A ground-state bootstrap for the fully frustrated transverse-field Ising ladder

Each cell n ∈ ℤ has two spins ½, with Pauli matrices (Xₙ, Yₙ, Zₙ) and (X′ₙ, Y′ₙ, Z′ₙ), and

H = Σₙ [−XₙXₙ₊₁ + X′ₙX′ₙ₊₁ − XₙX′ₙ − Zₙ − Z′ₙ].

Without a trial state, bound ⟨Z′ₙ⟩ and the energy per cell, e, in every translation-invariant ground state.

Bounds are rounded outwards (lower ones down, upper ones up). Widths and percentages come from the printed bounds.

A ground state is stationary and no local operator A can lower its energy, so ⟨[H, A]⟩ = 0 and ⟨A†[H, A]⟩ ≥ 0. For example,

[H, Xₙ] = 2i(−Yₙ),
[H, Zₙ] = 2i(YₙX′ₙ + Xₙ₋₁Yₙ + YₙXₙ₊₁),
[H, X′ₙ] = 2i(−Y′ₙ),
[H, Z′ₙ] = 2i(XₙY′ₙ − X′ₙ₋₁Y′ₙ − Y′ₙX′ₙ₊₁).

A semidefinite program over locally translation-invariant density matrices on five spins (ordered 1, 1′, 2, …) gives only ⟨Z′ₙ⟩ ≥ −1. Each line adds one equation, or the real part of one inequality, rescaled and with its strings translated to the origin. It was picked for its gain and brevity, from up to 12 violated ones tried at that step. Its value at the previous optimum and the program's new bound follow. Any last steps that gained almost nothing are left out.
- A = 2X′₁ + 2iY′₁ − X₁Z′₁: ⟨Z₁ + 10Z′₁ + 7X₁X′₁ + 2Y₁Y′₁ + 4X′₁X₂ − 10X′₁X′₂ + 4X₁X′₂ − 2X′₁X₂Z′₂ − 2X₁Z′₁X′₂⟩ ≥ 12 (was −10.00), and now ⟨Z′ₙ⟩ ≥ 0.004.
- A = Y₁X′₁: ⟨Z₁ − X₁X′₁ + Y₁Y′₁ + Z₁X′₁X₂ + X₁Z₂X′₂⟩ = 0 (was 1.98), and now ⟨Z′ₙ⟩ ≥ 0.040.
- A = 3X′₁ + iY′₁: ⟨10Z′₁ + X₁X′₁ − 2X′₁X′₂⟩ ≥ 6 (was 2.50), and now ⟨Z′ₙ⟩ ≥ 0.352.
- A = X₁ + iY₁: ⟨2Z₁ + X₁X′₁ + 2X₁X₂⟩ ≥ 2 (was −0.95), and now ⟨Z′ₙ⟩ ≥ 0.385.

Starting afresh from ⟨Z′ₙ⟩ ≤ 1:
- A = X₁Y′₁: ⟨Z′₁ − X₁X′₁ + Y₁Y′₁ − X′₁X₂Z′₂ − X₁Z′₁X′₂⟩ = 0 (was 1.00), and now ⟨Z′ₙ⟩ ≤ 0.954.

Starting afresh from e ≤ 2.832:
- A = X′₁X₂ + iX′₁Y₂ − Y′₁Y₂: ⟨5Z₁ + 5Z′₁ + 3X₁X′₁ − 4Z′₁Z₂ + 4X₁X₂ − 2X′₁X′₂ − 2X₁Z′₁X₂ − 2Z′₁X₂X′₂ − 2Z′₁X₂X₃⟩ ≥ 4 (was −15.44), and now e ≤ 0.615.
- A = X₂ + 2iY₂ + 2iZ′₁Y₂: ⟨9Z₁ − 4Z′₁ + 12X₁X′₁ + 8Z′₁Z₂ + 16X₁X₂ − 8X′₁X′₂ + 8X₁Z′₁X₂ + 8Z′₁X₂X′₂ + 8Z′₁X₂X₃⟩ ≥ 4 (was −38.79), and now e ≤ 0.145.
- A = 2X′₁ + 2iY′₁ + X′₁Z₂: ⟨4Z₁ − 9Z′₁ − 5X₁X′₁ − 4Z′₁Z₂ − 2X₁X₂ + 8X′₁X′₂⟩ ≤ −8 (was 17.03), and now e ≤ −0.725.

The state may be averaged over complex conjugation and over the Pauli strings that commute with H, which settles many equations. With the remaining ones that fit the window (for single strings A within it), and the inequalities of all A on k adjacent spins, the bounds are as follows. Widths are those of e, relative to the estimate |e| ≈ 2.66552 from the trial state below.

spins | k | equations | ⟨Z′ₙ⟩ | e | width / |e| | time
4 | 1 | 2 | 0.395 to 0.955 | −2.921 to −2.020 | 34% | 0.08 s
5 | 2 | 16 | 0.459 to 0.945 | −2.8180 to −2.239 | 22% | 0.3 s
6 | 3 | 80 | 0.520 to 0.869 | −2.749 to −2.401 | 13% | 8 s

A matrix-product state of bond dimension 32 has ⟨Z′ₙ⟩ = 0.7058 and proves e ≤ −2.66552. On five spins:

conditions | ⟨Z′ₙ⟩
equations only | −0.947 to 0.947
equations, k = 1 | 0.406 to 0.947
equations, k = 2 | 0.459 to 0.945
e ≤ −2.66552 only | 0.304 to 0.953
equations, k = 2, e ≤ −2.66552 | 0.469 to 0.911

The interval from commutators, of width 0.486, is 1.3 times narrower than the one from the trial energy, of width 0.649. On five spins positivity alone gives e ≥ −2.8315, and commutators raise that to −2.8180, closing about 8% of its gap to −2.66552. Without a trial state, the best bounds are 0.520 ≤ ⟨Z′ₙ⟩ ≤ 0.869 and −2.749 ≤ e ≤ −2.401. They come from the first table's row for six spins. The programs' certificates are not printed.